Lower bounds from smaller clusters, for charges (−1, +4, −1, −1, −1) of masses (3, 1.5, 1, 1, 1) in a plane

Five point charges move in a continuous plane, with H = Σ pᵢ²/2mᵢ + Σᵢ<ⱼ qᵢqⱼ/rᵢⱼ and ħ = 1. Particles 1 to 5 have charges −1, +4, −1, −1, −1 and masses 3, 1.5, 1, 1, 1. E is the bottom of the spectrum, at zero total momentum. No exclusion principle is imposed, as if identical particles were bosons or all had different internal states. Labels such as 12 name groups of particles. Bound E by splitting H.

Bounds are rounded outwards (lower ones down, upper ones up). Gaps, and percentages of them, come from the printed numbers.

If H is split into pieces, E is at least the sum of their ground energies. An attraction −g/r with kinetic energy νk²/2, where the momentum k is conjugate to the separation, has the ground energy −2g²/ν. An isolated pair has ν = 1/mᵢ + 1/mⱼ:
attracting pairs | g | ν | energy alone
12 | 4 | 1 | −32
23, 24, 25 | 4 | 5/3 | −19.2

Drop the repulsions (13, 14, 15, 34, 35, 45) and divide each particle's kinetic energy equally among its attractions. Rounded down, the pairs get ν₁₂ = 0.5; ν₂₃ = ν₂₄ = ν₂₅ = 7/6, so E ≥ −2[16/0.5 + 3 × 16/(7/6)] ≥ −146.29. Better, particle 2 gives all to 12. Then ν₁₂ = ν₂₃ = ν₂₄ = ν₂₅ = 1, and E ≥ −2[4 × 16/1] = −128.00.

At zero total momentum p₁ can be eliminated, and any combination Σcₙpₙ with cⱼ − cᵢ = 1 (and c₁ = 0) is conjugate to the separation of i and j. A semidefinite program picks
k₁₂ = p₂ + 0.591p₃ + 0.591p₄ + 0.591p₅, ν₁₂ = 0.892
k₂₃ = −0.157p₂ + 0.843p₃ + 0.009p₄ + 0.009p₅, ν₂₃ = 1.436
k₂₄ = −0.157p₂ + 0.009p₃ + 0.843p₄ + 0.009p₅, ν₂₄ = 1.436
k₂₅ = −0.157p₂ + 0.009p₃ + 0.009p₄ + 0.843p₅, ν₂₅ = 1.436
To three decimals, Σνk² is 0.998p₂² + 1.332p₃² + 1.332p₄² + 1.332p₅² + 0.666p₂·p₃ + 0.666p₂·p₄ + 0.666p₂·p₅ + 0.667p₃·p₄ + 0.667p₃·p₅ + 0.667p₄·p₅, and twice the kinetic energy is p₂² + 1.333p₃² + 1.333p₄² + 1.333p₅² + 0.667p₂·p₃ + 0.667p₂·p₄ + 0.667p₂·p₅ + 0.667p₃·p₄ + 0.667p₃·p₅ + 0.667p₄·p₅. Unrounded, the latter minus the former is positive semidefinite. So E ≥ −2[16/0.892 + 3 × 16/1.436] ≥ −102.73.

A triple can also keep part of a repulsion. Each takes a positive part of the kinetic form, which fixes its three ν (rounded here, with their shares of the isolated values; the rest of each is spent in triples that lack that pair). Its energy is at least inf (hφ)/φ for its Hamiltonian h and any φ > 0 (Barta). Here log φ is a polynomial of 255 terms in compactified distances, and Bernstein expansions verify the infimum. With optimized shares:
123 (and likewise 124, 125): potential −(4/3)/r₁₂ − 1.6/r₂₃ + 1/r₁₃, with ν₁₂ = 0.3241 (32%), ν₂₃ = 0.6101 (37%), ν₁₃ = 0.3238 (24%). Its pair 12 alone would have −10.97, and the triple is above −13.752.
234 (and likewise 235, 245): potential −1.2/r₂₃ − 1.2/r₂₄ + 1/r₃₄, with ν₂₃ = 0.4803 (29%), ν₂₄ = 0.4803 (29%), ν₃₄ = 0.4475 (22%). Its pair 23 alone would have −5.996, and the triple is above −7.446.
So E ≥ −3 × 13.752 − 3 × 7.446 ≥ −63.60.

From above, 300 correlated Gaussians give E ≤ −60.54, in ball arithmetic. Relative to that energy:
pieces | E ≥ | gap | seconds
pairs, equal shares | −146.29 | 142% | –
pairs, tuned shares | −128.00 | 111% | –
pairs, mixed momenta | −102.73 | 70% | 0.02
triples | −63.60 | 5.1% | 87
Thus −63.60 ≤ E ≤ −60.54, from the row for triples. Triples close 93% of the gap that pairs leave.

The rest is uncertified. The triples' own trial energies add up to −63.08, so up to about 17% of their gap comes from bounding them, and the rest from the splitting. With the repulsions dropped, the best triples would give about −101. In the Gaussian state the repulsion is 17.7 (13, 14, 15) and 12.3 (34, 35, 45), or 71% of the pairs' gap of 42.19. Each triple's mean in that state exceeds its bound. The last column is the loss, relative to |E|, of the best splitting without that triple and its copies.
triple | mean | excess, over all copies | loss without it
123 (×3) | −13.199 | 1.659 | 34%
234 (×3) | −6.982 | 1.392 | 23%

The relaxations' optimal ⟨1/r⟩, beside the Gaussian state's:
pairs | coupling | pairs' optimum | triples' optimum | Gaussians
12 | −4 | 17.9 | 15 | 15.5
13, 14, 15 | +1 | dropped | 5.5 | 5.91
23, 24, 25 | −4 | 11.1 | 7.6 | 7.42
34, 35, 45 | +1 | dropped | 3.5 | 4.09